Delsarte–Yudin and Cohn–Woo three-point bounds for 23 axes on ℝP³ with the Yukawa repulsion exp(−2r)/r

N = 23 undirected axes in ℝ⁴ act as classical particles. Two at an angle θ have the distance r = sin θ. (As unit quaternions they are orientations of a rigid body, and θ is half the rotation angle.) The energy E sums exp(−2r)/r over all 253 pairs, and E₀ is its minimum.

Bounds are rounded outwards (lower ones down, upper ones up). The percentages that pairs and triples leave or close come from the printed bounds.

Write exp(−2r)/r as f(t), with t = cos²θ. The zonal polynomials of ℝP³ are P₁ = (4t − 1)/3, P₂ = (16t² − 12t + 1)/5, P₃ = (64t³ − 80t² + 24t − 1)/7, P₄ = (256t⁴ − 448t³ + 240t² − 40t + 1)/9, … By the addition theorem, each structure factor S_k = 1 + (2/23) Σ_pairs P_k(t) is a sum of squares. For h = Σ c_k P_k,
E = 264.5 c₀ − 11.5 h(1) + Σ_pairs (f − h) + 11.5 Σ_(k≥1) c_k S_k,
so E₀ ≥ 264.5 c₀ − 11.5 h(1) if h ≤ f and c₁, c₂, … ≥ 0.

Where should h touch f? The uniform moments are ⟨t^j⟩ = 1/4, 1/8, 5/64, 7/128, … If S₁ to S_m vanished, a particle's 22 partners would have Σ t^j = 23⟨t^j⟩ − 1 = 19/4, 15/8, 51/64, 33/128, … up to j = m. Rule m, the Gauss or Radau quadrature for these sums, puts w partners at each root t of a polynomial. As f's derivatives are nonnegative, its Hermite interpolant there is an h ≤ f. Each has c_k ≥ 0, and proves E₀ ≥ 11.5 Σ w f. The last column is the rule's own 1 + Σ w P_(m+1)(t), which no real configuration can make negative. All entries are calculated from the unrounded t and w.
m | polynomial | t (w) | f(t) | lower bound | S_(m+1)
1 | 88t − 19 | 0.216 (22) | 0.1922 | 48.61 | −2.7
2 | t(38t − 15) | 0 (9.97), 15/38 (12.03) | 0.1353, 0.2712 | 53.040 | −0.52
3 | 208t² − 96t + 3 | 0.034 (11.83), 0.428 (10.17) | 0.1424, 0.2912 | 53.437 | 2.4
At m = 4, the rule has a root outside (0, 1). Rule 3 has S₅ = 1.5, S₆ = −0.70, S₇ = 2.0, S₈ = 1.0, S₉ = 1.2. Imposing S_k ≥ 0 up to k = 16 gives 53.4594.

For an explicit h of degree 3, round the nodes to 0.05, 0.05, 0.45, 0.45 (doubled where h is tangent). Calculated unrounded and shown to 5 decimals, f's divided differences are
order 0: 0.14606, 0.14606, 0.30595, 0.30595
order 1: 0.22673, 0.39973, 0.69069
order 2: 0.43248, 0.72741
order 3: 0.73732
h = 0.14606 + 0.22673(t − 0.05) + 0.43248(t − 0.05)² + 0.73732(t − 0.05)²(t − 0.45)
= 0.13498 + 0.21851t + 0.02695t² + 0.73732t³
= 0.25058 + 0.4901 P₁ + 0.29644 P₂ + 0.08064 P₃.
Here f − h = (t − 0.05)²(t − 0.45)² f⁽⁴⁾(ξ)/24 ≥ 0, h(1) = 1.11776 and E₀ ≥ 53.42.

Could real particles follow rule 3? Call its shells A, B. The polynomials ℓ_a = Σ ℓ_ak P_k that are 1 on shell a and 0 on the others are 0.4512 − 1.903 P₁, 0.5488 + 1.903 P₁. Sums of their products would be uniform averages, so a pair in shell c, at t, would carry 23 Σ ℓ_ak ℓ_bk P_k(t)/n_k − ℓ_a(1)δ_bc − ℓ_b(1)δ_ac triangles with the other sides a and b, where n_k = 1, 9 counts harmonics. The table uses the unrounded t and ℓ.
ab on c | Gram determinant (best signs) | count
AA on A | 0.911 | 4.917
AB on A | 0.549 | 5.912
BB on A | 0.268 | 4.258
AA on B | 0.549 | 6.877
AB on B | 0.268 | 4.953
BB on B | 0.276 | 4.218
The counts aren't all integers.

For three distinct particles x, y, z let u = x·y, v = x·z, p = y·z − uv and q = (1 − u²)(1 − v²). The zonal polynomials of the azimuths about x become Q₀ = 1, Q₁ = p, Q₂ = (3p² − q)/2, Q₃ = (5p³ − 3pq)/2, Q₄ = (35p⁴ − 30p²q + 3q²)/8, Q₅ = (63p⁵ − 70p³q + 15pq²)/8, … Averaged over triples, for i, j of the parity of k, M_k[i, j] = 21⟨u^i v^j Q_k⟩ + ⟨u^(i+j) (1 − u²)^k⟩ is positive semidefinite, by the same addition theorem, and the Gram determinant requires q ≥ p². A semidefinite program adds this up to total degree D, and interval arithmetic verifies its bound.
D | moments | nearest shells t (w) with w > 0.06, uncertified | lower bound | seconds
12 | 33 | 0 (5.7), 0.08 (6.5), 0.43 (9.8) | no gain | 0.3
16 | 63 | 0 (4.2), 0.04 (5.7), 0.15 (2.4), 0.43 (9.6) | 53.4742 | 1.5
20 | 107 | 0 (5.4), 0.04 (4.1), 0.13 (2.6), 0.37 (2.9), 0.45 (6.9) | 53.4874 | 9.3
24 | 168 | …, 0.02 (4.8), 0.13 (3), 0.29 (1), 0.42 (6.3), 0.47 (2.8) | 53.4940 | 46

The best of 1000 numerical descents has, numerically, 10 kinds of site, with t from 2×10⁻⁵ to 0.564. Its verified energy gives 53.4940 ≤ E₀ ≤ 53.5477. Random positions average 75.26, so the correlation energy (the amount that the upper bound saves) is 21.71. Pairs alone leave 0.41% of the correlation energy. Triples close 0% of that at D = 12, 16.8% at D = 16, 31.7% at D = 20 and 39.2% at D = 24, leaving 0.25%.

At D = 20 the gain over pairs (uncertified) falls to 58% without M₁, 57% without M₂ and 70% without M₃. It stays above 95% without any one of q ≥ p², M₀, M₄ and M₅. These tests don't cover the other constraints. At D = 24, S₁ to S₇ are 0, 0, 0.0024, 2.5, 0.88, 0.33, 0.94 in the relaxed optimum (where 0 means under 10⁻⁴) and 3.1×10⁻⁵, 0.0028, 0.024, 2.5, 0.81, 0.41, 1.0 in the trial. On the trial, the certificate's slack comes from penalized triangles (34%), M₂ (18%), M₃ (14%), M₀ (12%), M₄ (10%), M₁ (6%) and smaller terms (6%). No pair's slack can exceed the gap, so interval bounds on it show that a ground state has every r ≥ 0.3.